A relativistic kinetic energy with a linear potential in three dimensions

(a) A particle in three dimensions has H = √(p² + M²) + V with M = 1 and V = 4r (ħ = c = 1). Enclose its lowest energy E₀ with angular momentum ℓ = 3.
(b) As in (a), with M = 2.

Bounds are rounded outwards (lower ones down, upper ones up), and Kato's constant is rounded down. Gaps and percentages come from the rounded numbers as printed.

(a) Writing ψ = r³Yf(r), with Y a spherical harmonic, makes f a radial function in 9 dimensions, on which |p| acts as it does there. As e^(−t|p|) preserves positivity, Barta's |p| ≥ (|p|φ)/φ holds for φ > 0. On the Poisson kernel b(b² + r²)^(−5), and on its integral over b, |p| acts as −∂/∂b. By Cauchy–Schwarz, √(p² + M²) ≥ k|p| + M√(1 − k²) for 0 ≤ k ≤ 1.

Kato's inequality has the constant 9π/8 > 7/2 here, so |p| ≥ (7/2)/r. With k = 24/25 and U = V + (24/25)((7/2)/r),
  r(U − 73/10) = 4r² − 73r/10 + 84/25 = 4(r − 73/80)² + 47/1600 ≥ 0
so E₀ ≥ 73/10 + 7/25 = 379/50 = 7.58.

φ = (81/100 + r²)^(−4) gives |p| ≥ (36/5)/(81/100 + r²). With k = 24/25 and U = V + (24/25)((36/5)/(81/100 + r²)),
  (100r² + 81)(U − 39/5) = 400r³ − 780r² + 324r + 297/5 = 400r(r − 21/20)² + 60(r − 39/40)² + 189/80 ≥ 0
so E₀ ≥ 39/5 + 7/25 = 202/25 = 8.08.

φ = (169/144 + r²)^(−5) gives |p| ≥ (39/4 − 12r²/13)/(169/144 + r²). With k = 24/25 and U = V + (24/25)((39/4 − 12r²/13)/(169/144 + r²)),
  (144r² + 169)(U − 393/50) = 576r³ − 81864r²/65 + 676r + 39/2 = 576r(r − 9/8)² + (2809/78)(r − 39/53)² + 211r²/390 ≥ 0
so E₀ ≥ 393/50 + 7/25 = 407/50 = 8.14.

Upper bound. The state f = e^(−a²r²/2) has ⟨H⟩ ≤ √(9a²/2 + 1) + 512/(35√π·a), by concavity of the root. That is least near a = 2.00, and a = 2 gives E₀ ≤ √19 + 256/(35√π) < 8.49.

So 8.14 ≤ E₀ ≤ 8.49, a gap of 4.8% of the height above M + min V (7.35). Numerically (uncertified) E₀ ≈ 8.346. On the same scale the lower bounds 7.58, 8.08 and 8.14 miss it by 10%, 3.6% and 2.8%, and the upper by 2.0%.

(b) Kato's inequality has the constant 9π/8 > 7/2 here, so |p| ≥ (7/2)/r. With k = 12/13 and U = V + (12/13)((7/2)/r),
  r(U − 43/6) = 4r² − 43r/6 + 42/13 = 4(r − 43/48)² + 155/7488 ≥ 0
so E₀ ≥ 43/6 + 10/13 = 619/78 > 7.93.

φ = (81/100 + r²)^(−4) gives |p| ≥ (36/5)/(81/100 + r²). With k = 12/13 and U = V + (12/13)((36/5)/(81/100 + r²)),
  (100r² + 81)(U − 23/3) = 400r³ − 2300r²/3 + 324r + 567/13 = 400r(r − 1)² + (100/3)(r − 57/50)² + 96/325 ≥ 0
so E₀ ≥ 23/3 + 10/13 = 329/39 > 8.43.

φ = (441/400 + r²)^(−5) gives |p| ≥ (189/20 − 20r²/21)/(441/400 + r²). With k = 12/13 and U = V + (12/13)((189/20 − 20r²/21)/(441/400 + r²)),
  (400r² + 441)(U − 77/10) = 1600r³ − 312280r²/91 + 1764r + 12159/130 = 1600r(r − 11/10)² + (8040/91)(r − 1)² + 428r/91 + 4713/910 ≥ 0
so E₀ ≥ 77/10 + 10/13 = 1101/130 > 8.46.

Upper bound. The state f = e^(−a²r²/2) has ⟨H⟩ ≤ √(9a²/2 + 4) + 512/(35√π·a), by concavity of the root. That is least near a = 2.07, and a = 2 gives E₀ ≤ √22 + 256/(35√π) < 8.82.

So 8.46 ≤ E₀ ≤ 8.82, a gap of 5.4% of the height above M + min V (6.70). Numerically (uncertified) E₀ ≈ 8.696. On the same scale the lower bounds 7.93, 8.43 and 8.46 miss it by 11%, 4.0% and 3.5%, and the upper by 1.9%.